Three polarized electrons on a sphere around a monopole

Three polarized electrons move on a continuous sphere of radius R = 1 bohr, pierced evenly by seven flux quanta (all Landau levels, no Zeeman term). In units of R and ħ²/mR², and with kinetic momenta π, H = Σ½πᵢ² + ΣV over three pairs, with V = 1/r along the chord r. E is the lowest level with L = 11/2.

Bounds are rounded outwards (lower ones down, upper ones up). Gaps come from the printed numbers.

Shells l = 7/2, 9/2, 11/2, 13/2, … have energies 1.75, 6.25, 11.75, 18.25, … This symmetry first occurs in the configuration (7/2)³, and has 1, 3, 4, 4, 1, 8, 3, … multiplets at kinetic energies 5.25, 9.75, 14.25, 15.25, 18.75, 19.75, 21.75, … So r ≤ 2 gives E ≥ 5.25 + 3 × 0.5 = 6.75.

In Legendre polynomials 1/r = ΣPₖ and r = 4/3 − (4/5)P₁ − (4/21)P₂ − (4/45)P₃ − (4/77)P₄ − … By exchange symmetry and angular momentum J, that state and the first of some other symmetries have these numbers of pairs.
pair | J | ⟨1/r⟩ = ⟨P₀⟩ + ⟨P₁⟩ + … | ⟨r⟩ | L = 11/2 | L = 9/2 | L = 7/2 | L = 15/2
(7/2)², antisymmetric | 0 | 1 − 7/9 + 7/15 − 7/33 + 7/99 + … = 8/15 | 32/17 | 0 | 0 | 3/4 | 0
(7/2)², antisymmetric | 2 | 1 − 17/27 + 49/225 − 1/99 − 7/297 + … ≈ 0.56218 | 1.7974 | 5/6 | 13/42 | 5/12 | 0
(7/2)², antisymmetric | 4 | 1 − 23/81 − 7/45 + 101/1089 + 7/891 + … ≈ 0.65303 | 1.5817 | 13/22 | 150/77 | 3/4 | 15/22
(7/2)², antisymmetric | 6 | 1 + 7/27 − 7/45 − 119/1089 − 7/297 + … ≈ 0.96878 | 1.1666 | 52/33 | 49/66 | 13/12 | 51/22
For L = 11/2, first order is 5.25 + 1 × (0.4685 + 0.3859 + 1.5266), so E ≤ 7.631. Bazley's V ≥ Π(ΠV⁻¹Π)⁻¹Π, with Π projecting on this configuration, puts 1/⟨r⟩ for ⟨1/r⟩, giving 5.25 + 1 × (0.4636 + 0.3736 + 1.3507) ≈ 7.438. The untouched levels start at 9.75, so E ≥ 7.437.

Projecting V + c on all products under a kinetic cut leaves the others above cut − 3c. For example 1/(V + 16) ≈ 0.0590 − 0.00297P₁ − 0.00262P₂ − 0.00235P₃ − … Against Rayleigh–Ritz there, relative to the Coulomb shift 2.35:
cut | multiplets | c | lower | upper | gap | time
15.25 | 8 | 2.5 | 7.585 | 7.605 | 0.85% | 40 ms
21.75 | 21 | 4.7 | 7.5933 | 7.6008 | 0.32% | 90 ms
29.75 | 44 | 7.3 | 7.5960 | 7.6000 | 0.17% | 0.22 s
39.25 | 90 | 10.5 | 7.5974 | 7.5995 | 0.089% | 0.44 s
55.75 | 191 | 16 | 7.59827 | 7.59917 | 0.038% | 13 s (with set-up for all rows)
At the last cut c = 0 would give 7.59467. Altogether 7.59827 ≤ E ≤ 7.59917. In the trial state's main configurations, the projected (and trial) state has weight 0.995 (0.995) in (7/2)³ and 0.004 (0.004) in (7/2)²(9/2), and its pairs average P₁ ≈ −0.122 (−0.122), P₂ ≈ −0.052 (−0.052) and P₃ ≈ −0.046 (−0.046).

The same method encloses those other symmetries' lowest levels.
symmetry | first in | first order | lowest level | against E
L = 9/2 | (7/2)³ | 5.25 + 1 × (0.1740 + 1.2721 + 0.7192) ≈ 7.415 | [7.39317, 7.39392] | 0.20435 to 0.20600 below
L = 7/2 | (7/2)³ | 5.25 + 1 × (0.4000 + 0.2342 + 0.4898 + 1.0495) ≈ 7.424 | [7.4006, 7.4018] | 0.19647 to 0.19857 below
L = 15/2 | (7/2)³ | 5.25 + 1 × (0.4452 + 2.2458) ≈ 7.941 | [7.8788, 7.8805] | 0.27963 to 0.28223 above